Four pairs in 14 levels with a shell gap, with two bands

A grain has 14 twofold levels at ε₁, …, ε₁₄ = 0, 1, 2, 3, 5, 6, 7, 8, 9, 10, 11, 12, 13, 14. With b_i† creating a pair in level i and n_i = b_i†b_i = 0 or 1, H = Σ 2ε_i n_i − Σ G_ij b_i†b_j, where G_ij = 0.8 among odd levels, 0.4 among even ones and −0.3 between the two. Bound the lowest energy E of 8 electrons that are all paired (1,001 states).

Bounds are rounded outwards (lower ones down, upper ones up). Gaps come from the printed numbers.

The best single filling of four levels gives E ≤ 12 − 2.4 = 9.6. Second-order perturbation theory lowers that by 0.8²/6 + 0.8²/10 + 0.8²/10 + 0.8²/14 + … (40 terms) ≈ 0.744, to 8.856, which the bounds below show to be over E. ⟨H⟩ is linear in the positive matrix P_ij = ⟨b_i†b_j⟩ of trace 4, and a single pair's energies are ≥ −1.50, 1.48, 3.15, 5.59, …, so E ≥ 4·(−1.50) = −6.00. Yang's cap of 4·11/14 = 22/7 on P's eigenvalues gives E ≥ (22/7)·(−1.50) + (6/7)·1.48 ≥ −3.45.

Projected BCS gives E ≤ 8.420 and diagonalization gives E ≤ 8.346, a gain of 1.254 on the single filling, and gaps are shares of that. Minimizing ⟨H⟩ under more and more conditions that every state obeys (⪰ 0 marks a Gram matrix) gives lower bounds:
(1) P ⪰ 0, ⟨n_i⟩ ≤ 1 and Σ⟨n_i⟩ = 4 (105 moments, 40 ms): E ≥ 0.413, gap 633%. This optimum has |P(1,2)| = 1.00, above √((1 − ⟨n₁⟩)(1 − ⟨n₂⟩)) = √((1 − 1.00)(1 − 1.00)), which (2) forbids.
(2) Holes, ⟨b_i b_j†⟩ ⪰ 0 (105 moments, 40 ms): E ≥ 8.192, gap 12%.
(3) Positive density matrices for all 91 sets of two levels (196 moments, 0.3 s): E ≥ 8.192, no gain to these digits.
(4) ⟨n_i n_j⟩ ⪰ 0 and Σ_j ⟨n_i n_j⟩ = 4⟨n_i⟩ (196 moments, 0.3 s): E ≥ 8.268, gap 6.2%. This optimum violates (5), with the eigenvalue −0.0033 at k = 6.
(5) The 28 matrices ⟨m b_i†b_j + (1 − m) b_j b_i†⟩ ⪰ 0, with m = n_k or 1 − n_k and i, j ≠ k (196 moments, 0.5 s): E ≥ 8.268, no gain to these digits.
(6) Both halves of (5) separately, with Σ_(k≠i,j) ⟨n_k b_i†b_j⟩ = 3 P_ij for i ≠ j (1,288 moments, 2 s): E ≥ 8.295, gap 4.1%.
At (5), dropping (2) gives 8.253, (3) gives 8.192 and (4) gives 8.199.

Some of the moments at some of these optima (uncertified), beside the trial states':
optimum | (1) | (2) | (4) | (6) | projected BCS | diagonalization
⟨n₁⟩ | 1.00 | 0.95 | 0.96 | 0.96 | 0.96 | 0.96
⟨n₂⟩ | 1.00 | 0.97 | 0.98 | 0.98 | 0.98 | 0.98
⟨n₃⟩ | 1.00 | 0.88 | 0.91 | 0.92 | 0.92 | 0.92
⟨n₄⟩ | 0.46 | 0.89 | 0.92 | 0.92 | 0.94 | 0.93
⟨n₅⟩ | 0.24 | 0.15 | 0.10 | 0.10 | 0.09 | 0.09
⟨n₆⟩ | 0.05 | 0.03 | 0.03 | 0.03 | 0.02 | 0.02
⟨n₇⟩ | 0.10 | 0.05 | 0.04 | 0.04 | 0.03 | 0.03
⟨n₈⟩ | 0.02 | 0.01 | 0.01 | 0.01 | 0.01 | 0.01
⟨n₁₄⟩ | 0.01 | 0.003 | 0.003 | 0.002 | 0.002 | 0.002
P(4,1) | −0.68 | −0.08 | −0.05 | −0.05 | −0.05 | −0.05
P(4,3) | −0.68 | −0.11 | −0.07 | −0.08 | −0.07 | −0.07
P(4,5) | −0.33 | −0.25 | −0.18 | −0.19 | −0.16 | −0.17
P(4,6) | 0.15 | 0.13 | 0.13 | 0.12 | 0.08 | 0.11
P(4,14) | 0.05 | 0.03 | 0.03 | 0.03 | 0.03 | 0.03
P's top eigenvalue | 4.00 | 1.44 | 1.31 | 1.30 | 1.25 | 1.26

So E is 8.295 to 8.346, with the lower bound from step (6), whose own certificate isn't printed. Other sectors are bounded by separate runs of step (6) and of the trial states. With levels 4 and 5 blocked by single electrons (energy 3 + 5) and three pairs in the rest, the total is 11.411 to 11.415. Breaking that pair changes the energy by 3.065 to 3.120, against 2 without interaction. With levels 3 and 5 blocked by single electrons (energy 2 + 5) and three pairs in the rest, the total is 12.958 to 12.961. Breaking that pair changes the energy by 4.612 to 4.666, against 3 without interaction.